Completing the square for a Hulthén potential with exponential terms

(a) A particle in three dimensions has H = −∇² + V with V = −2/(e^r − 1) − 10e^(−r) − 10e^(−2r) (ħ²/2m = 1). E₀ is its lowest energy. Bound E₀ from below by factorizing H, and from above by a trial state.
(b) As in (a), with V = −16/(e^r − 1) − 10e^(−r) − 10e^(−2r).

Bounds are rounded outwards (lower ones down, upper ones up). Gaps, and the percentages by which bounds miss, come from the rounded numbers as printed.

(a) The ground state has no node, so work among s states. On u = rψ, with u(0) = 0, H acts as −u″ + Vu. Put z = 1 − e^(−r) ∈ (0, 1), so that z′ = 1 − z and V = −2/z − 18 + 30z − 10z².

For real W(r), integrating ‖u′ + Wu‖² by parts gives H = A†A + U, with A = d/dr + W and U = V + W′ − W² (it is enough to treat u that vanish near r = 0). As A†A ≥ 0, E₀ ≥ inf U, and a number lies under U if the difference can be written with no negative term.

With W = a/z, U = −(a² + a)/z² + (a − 2)/z − 18 + 30z − 10z², and inf U is largest near a = −0.421. For W = −1/(2z),
  W′ = 1/(2z²) − 1/(2z) and W² = 1/(4z²)
  U = 1/(4z²) − 5/(2z) − 18 + 30z − 10z²
  z²(U + 39/2) = 1/4 − 5z/2 + 3z²/2 + 30z³ − 10z⁴ = (z − 1/6)²[z(80/3 − 10z) + 479/72] + (289/72)(z − 13/102)² ≥ 0
so E₀ ≥ −39/2 = −19.5.

With W = a/z + b, U = −(a² + a)/z² + (−2ab + a − 2)/z − b² − 18 + 30z − 10z², and inf U is largest near a = −1.00 and b = 2.89. For W = 3 − 1/z,
  W′ = 1/z² − 1/z and W² = 1/z² − 6/z + 9
  U = 3/z − 27 + 30z − 10z²
  z(U + 46/5) = 3 − 89z/5 + 30z² − 10z³ = (z − 7/20)²(19 − 10z) + 4(z − 131/320)² + 11/5120 ≥ 0
so E₀ ≥ −46/5 = −9.2.

With W = a/z + b + kz, U = −(a² + a)/z² + (−2ab + a − 2)/z − 2ak − b² + k − 18 + (−2bk − k + 30)z − (k² + 10)z², and inf U is largest near a = −1.00, b = 2.14 and k = 1.70. For W = −1/z + 11/5 + 8z/5,
  W′ = 1/z² − 1/z + 8/5 − 8z/5 and W² = 1/z² − 22/(5z) + 41/25 + 176z/25 + 64z²/25
  U = 7/(5z) − 451/25 + 534z/25 − 314z²/25
  z(U + 41/5) = 7/5 − 246z/25 + 534z²/25 − 314z³/25 = (z − 1/3)²(3586/285 − 314z/25) + (192/475)(z − 5/72)² ≥ 0
so E₀ ≥ −41/5 = −8.2.

Upper bound. The mean energy of any trial state is at least E₀. The state u = z e^(−ar) has ⟨zⁿ⁺¹⟩/⟨zⁿ⟩ = (n + 3)/(2a + n + 3), and kinetic energy a(a + 1). So ⟨H⟩ = a(a + 1) − 2(a + 1) − 18 + 90/(2a + 3) − 60/((a + 2)(2a + 3)), which has a minimum near a = 1.85, and a = 2 gives E₀ ≤ 6 − 6 − 18 + 90/7 − 15/7 = −51/7 < −7.285.

A more flexible state does better. Take u = (1 + 2z)φ with φ = z e^(−5r/2), so that u′/φ = 1/z + 1/2 − 9z. Averaging over the normalized φ², ⟨zⁿ⁺¹⟩/⟨zⁿ⟩ = (n + 3)/(n + 8), so ⟨1/z²⟩ = 21, ⟨1/z⟩ = 7/2, ⟨z⟩ = 3/8, ⟨z²⟩ = 1/6, ⟨z³⟩ = 1/12 and ⟨z⁴⟩ = 1/22. Then
  norm = ⟨1 + 4z + 4z²⟩ = 1 + 3/2 + 2/3 = 19/6
  kinetic = ⟨1/z² + 1/z − 71/4 − 9z + 81z²⟩ = 21 + 7/2 − 71/4 − 27/8 + 27/2 = 135/8
  potential = ⟨−2/z − 26 − 50z + 38z² + 80z³ − 40z⁴⟩ = −7 − 26 − 75/4 + 19/3 + 20/3 − 20/11 = −1785/44
and E₀ ≤ (135/8 − 1785/44)/(19/6) = −6255/836 < −7.482.

So −8.200 ≤ E₀ ≤ −7.482, a gap of 9.6% of the binding energy. Numerically (uncertified) E₀ ≈ −7.4888. On the same scale the lower bounds −19.500, −9.200 and −8.200 miss it by 160%, 23% and 9.5%, and the upper bounds −7.285 and −7.482 by 2.7% and 0.091%. In the numerical state, and for the last W, ⟨A†A⟩ makes up 3% of E₀ + 41/5 and ⟨U + 41/5⟩ the other 97%.

(b) Put z = 1 − e^(−r) ∈ (0, 1), so that z′ = 1 − z and V = −16/z − 4 + 30z − 10z².

With W = a/z, U = −(a² + a)/z² + (a − 16)/z − 4 + 30z − 10z², and inf U is largest near a = −0.485. For W = −1/(2z),
  W′ = 1/(2z²) − 1/(2z) and W² = 1/(4z²)
  U = 1/(4z²) − 33/(2z) − 4 + 30z − 10z²
  z²(U + 1193/4) = 1/4 − 33z/2 + 1177z²/4 + 30z³ − 10z⁴ = (1089/4)(z − 1/33)² + z³(30 − 10z) + 22z² ≥ 0
so E₀ ≥ −1193/4 = −298.25.

With W = a/z + b, U = −(a² + a)/z² + (−2ab + a − 16)/z − b² − 4 + 30z − 10z², and inf U is largest near a = −1.00 and b = 8.68. For W = 26/3 − 1/z,
  W′ = 1/z² − 1/z and W² = 1/z² − 52/(3z) + 676/9
  U = 1/(3z) − 712/9 + 30z − 10z²
  z(U + 875/12) = 1/3 − 223z/36 + 30z² − 10z³ = (z − 1/10)²(6191/504 − 10z) + (7921/504)(z − 103/890)² ≥ 0
so E₀ ≥ −875/12 > −72.92.

With W = a/z + b + kz, U = −(a² + a)/z² + (−2ab + a − 16)/z − 2ak − b² + k − 4 + (−2bk − k + 30)z − (k² + 10)z², and inf U is largest near a = −1.00, b = 8.56 and k = 0.925. For W = −1/z + 137/16 + 7z/8,
  W′ = 1/z² − 1/z + 7/8 − 7z/8 and W² = 1/z² − 137/(8z) + 18321/256 + 959z/64 + 49z²/64
  U = 1/(8z) − 19121/256 + 905z/64 − 689z²/64
  z(U + 3607/50) = 1/8 − 16329z/6400 + 905z²/64 − 689z³/64 = (z − 1/10)²(2795/256 − 689z/64) + (1369/1280)(z − 9/74)² ≥ 0
so E₀ ≥ −3607/50 = −72.14.

Upper bound. The state u = z e^(−ar) has ⟨zⁿ⁺¹⟩/⟨zⁿ⟩ = (n + 3)/(2a + n + 3), and kinetic energy a(a + 1). So ⟨H⟩ = a(a + 1) − 16(a + 1) − 4 + 90/(2a + 3) − 60/((a + 2)(2a + 3)), which has a minimum near a = 7.73, and a = 23/3 gives E₀ ≤ 598/9 − 416/3 − 4 + 54/11 − 108/319 < −71.65.

So −72.14 ≤ E₀ ≤ −71.65, a gap of 0.68% of the binding energy. Numerically (uncertified) E₀ ≈ −71.667. On the same scale the lower bounds −298.25, −72.92 and −72.14 miss it by 316%, 1.7% and 0.66%, and the upper by 0.024%. In the numerical state, and for the last W, ⟨A†A⟩ makes up under 1% of E₀ + 3607/50 and ⟨U + 3607/50⟩ the rest.